Moment hierarchy for the transverse-field Ising antiferromagnet on a six-coordinated hexagonal net, J = (1, 0.5, 1), h = 2.5

Spins 1/2 with Pauli matrices X, Y, Z sit on an infinite six-coordinated hexagonal net. Its 3D cell has six sites (A1 to A6), and A6(1,0,0) is A6 shifted by (1,0,0) cells. Each cell's 18 bonds form three symmetry classes:
class 1, J₁ = 1: A1–A6(1,0,0), A1–A6(1,0,−1), A2–A5(0,−1,0), A2–A5(0,−1,−1), A3–A4, A3–A4(0,0,1) (making chains)
class 2, J₂ = 0.5: A1–A2, A1–A3(0,0,−1), A2–A3, A4–A5(0,0,−1), A4–A6, A5–A6 (making chains)
class 3, J₃ = 1: A1–A2(0,0,−1), A1–A3, A2–A3(0,0,−1), A4–A5, A4–A6(0,0,−1), A5–A6(0,0,1) (making chains)
H = Σ J ZᵢZⱼ − h Σ Xᵢ counts each bond once, with h = 2.5. Bound the ground-state energy per site, e.

Bounds and proved ranges are rounded outwards (lower ends down, upper ends up). Gaps and percentages come from the printed numbers.

Let z₁, z₂, z₃ be the means of ⟨ZZ⟩ over each class and x that of ⟨X⟩ over the sites. Then e = z₁ + 0.5 z₂ + z₃ − 2.5 x. Squares give a first bound. Products are symmetrized, so that anticommuting strings cancel, and a string outside H is bounded by ±1.
Call A1 site 0 and A6(1,0,0), A6(1,0,−1), A2, A3(0,0,−1), A3, A2(0,0,−1) sites 1 to 6, with T₁ = Z₀Z₁+Z₀Z₂, T₂ = Z₀Z₃+Z₀Z₄, T₃ = Z₀Z₅+Z₀Z₆ and T₄ = X₀. For V = −1.31 − 0.2 T₁ − 0.08 T₂ − 0.2 T₃ + T₄,
  0 ≤ V² = 1.7161 + 0.524 T₁ + 0.2096 T₂ + 0.524 T₃ − 2.62 T₄ + 0.04 T₁² + 0.032 T₁T₂ + 0.08 T₁T₃ − 0.4 T₁T₄ + 0.0064 T₂² + 0.032 T₂T₃ − 0.16 T₂T₄ + 0.04 T₃² − 0.4 T₃T₄ + T₄².
On average T₁ = 2z₁, T₂ = 2z₂, T₃ = 2z₃, T₄ = x, T₁² ≤ 4, T₁T₂ ≤ 4, T₁T₃ ≤ 4, T₁T₄ = 0, T₂² = 2 + 2z₃, T₂T₃ ≤ 2 + 2z₂, T₂T₄ = 0, T₃² ≤ 4, T₃T₄ = 0 and T₄² = 1, so 1.048 z₁ + 0.4832 z₂ + 1.0608 z₃ − 2.62 x ≥ −3.5609.
Multiplying by 0.9427 gives e ≥ −3.35687 + R, with the remainder R = 0.01206 z₁ + 0.04449 z₂ − 0.00002 z₃ − 0.03013 x (rounded away from zero). Since z₁ ≥ −1, z₂ ≥ −1, z₃ ≤ 1 and x ≤ 1, R ≥ −0.0867. So e ≥ −3.4436.

Any state bounds e from above. These repeat a unit along the given cell vectors, perhaps with commuting or disjoint gates on top, so that interval arithmetic can evaluate them on the infinite lattice.
optimized unit | repeated by | e ≤
six unentangled spins | (1,0,0) (0,1,0) (0,0,1) | −2.5995
six spins with 18 commuting gates exp(−iθSᶻSᶻ), one a bond, in local axes | (1,0,0) (0,1,0) (0,0,1) | −2.6997
one 16-site and one 2-site cluster | (1,0,0) (0,1,0) (0,0,3) | −2.6627
one 16-site and one 2-site cluster joined by four 4-site and one 2-site gate | (1,0,0) (0,1,0) (0,0,3) | −2.7010

The matrix ⟨P†Q⟩ over any list of operators is positive semidefinite in every state. A ground state averaged over symmetries keeps its energy, so entries can be equated under translations and 12 point operations, and many vanish or coincide by spin symmetries and time reversal. Optimizing over the remaining entries, or moments, is a semidefinite program, whose dual certificate is verified in interval arithmetic. The list is centred on A1, with 1 included, and reach is the sum of an operator's sites' distances from the centre, in bonds. For example, with A1, A6(1,0,0), A2, A3 as sites 0 to 3, the matrix's real part includes
P \ Q | Z₀ | Z₁ | Z₂ | Z₃ | iY₀
Z₀ | 1 | z₁ | z₂ | z₃ | x
Z₁ | z₁ | 1 | ⟨Z₁Z₂⟩ | ⟨Z₁Z₂⟩ | 0
Z₂ | z₂ | ⟨Z₁Z₂⟩ | 1 | z₂ | 0
Z₃ | z₃ | ⟨Z₁Z₂⟩ | z₂ | 1 | 0
iY₀ | x | 0 | 0 | 0 | 1

rung | operators added (how many) | moments | e ≥ | relative gap to −2.7010 | uncertified z₁, z₂, z₃, x | seconds
1 | X, Y, Z to reach 1 (21); H's own bond strings to reach 1 (6) | 39 | −2.9250 | 8.3% | −0.50, −0.16, −0.46, 0.75 | <0.1
2 | X, Y, Z to reach 2 (69); H's own bond strings to reach 4 (42) | 382 | −2.8474 | 5.4% | −0.49, −0.15, −0.45, 0.73 | 0.1
3 | other Pauli strings on bonds to reach 2 (72) | 938 | −2.8149 | 4.2% | −0.42, −0.13, −0.39, 0.78 | 0.5
4 | X, Y, Z to reach 4 (345); H's own bond strings to reach 6 (122) | 3981 | −2.7944 | 3.5% | −0.43, −0.13, −0.39, 0.77 | 26

Starting from rung 3's −2.8149, each group of operators is either dropped or extended by one shell, and the extensions' gains were used to choose rung 4:
operators | e ≥ if dropped | next reach (how many) | moments | e ≥ if extended
X, Y, Z | −2.8886 | 3 (171) | 1694 | −2.7993
H's own bond strings | −2.8222 | 5 (96) | 1545 | −2.8144
other Pauli strings on bonds | −2.8474 | 3 (264) | 2880 | −2.8015
Dropping X, Y, Z costs most, 0.0737 or 65% of that rung's gap. Of the extensions that were run, that of X, Y, Z gains most, 0.0156 or 14% of that rung's gap.

Rung 4 raises the −3.4436 worked out above to −2.7944, with a separate certificate that isn't printed. So −2.7944 ≤ e ≤ −2.7010, which is 0.1015 to 0.1949 below the unentangled state's −2.5995. Diagonalizing 12 sites with periods (1,0,0) (0,1,0) (0,0,2) gives an uncertified −2.7696. Minimizing and maximizing a mean under rung 3 and e ≤ −2.7010 bounds it too.
symmetry-averaged mean | rung 4, uncertified | best trial state | proved range
z₁ | −0.426 | −0.261 | −0.667 to −0.098
z₂ | −0.126 | −0.092 | −0.282 to 0.047
z₃ | −0.387 | −0.199 | not run
x | 0.767 | 0.878 | 0.570 to 0.965
ZZ on A1–A1(0,0,1) (2 steps) | 0.285 | not run | −0.101 to 0.615
ZZ on A1–A2(0,0,1) (2 steps) | 0.176 | not run | −0.324 to 0.599
ZZ on A1–A3(0,0,1) (3 steps) | −0.334 | not run | −0.717 to 0.232
ZZ on A1–A6(1,0,1) (3 steps) | −0.145 | not run | not run
ZZ on A1–A2(0,0,2) (4 steps) | 0.312 | not run | not run

At other values of h, rung 3 and a state with commuting gates, its repeating unit and angles chosen afresh for each row, give these bounds, beside the rung's uncertified means:
h | e ≥ | e ≤ | relative gap | z₁ | z₂ | z₃ | x | ZZ on A1–A1(0,0,1)
1 | −1.8618 | −1.7043 | 9.2% | −0.67 | −0.15 | −0.63 | 0.49 | 0.45
1.5 | −2.1321 | −1.9572 | 8.9% | −0.61 | −0.15 | −0.56 | 0.59 | 0.42
2 | −2.4505 | −2.2925 | 6.9% | −0.53 | −0.14 | −0.49 | 0.68 | 0.37
3 | −3.2280 | −3.1680 | 1.9% | −0.29 | −0.10 | −0.27 | 0.87 | 0.18
3.5 | −3.6795 | −3.6470 | 0.89% | −0.21 | −0.07 | −0.19 | 0.93 | 0.11
4.5 | −4.6304 | −4.6173 | 0.28% | −0.13 | −0.05 | −0.12 | 0.97 | 0.05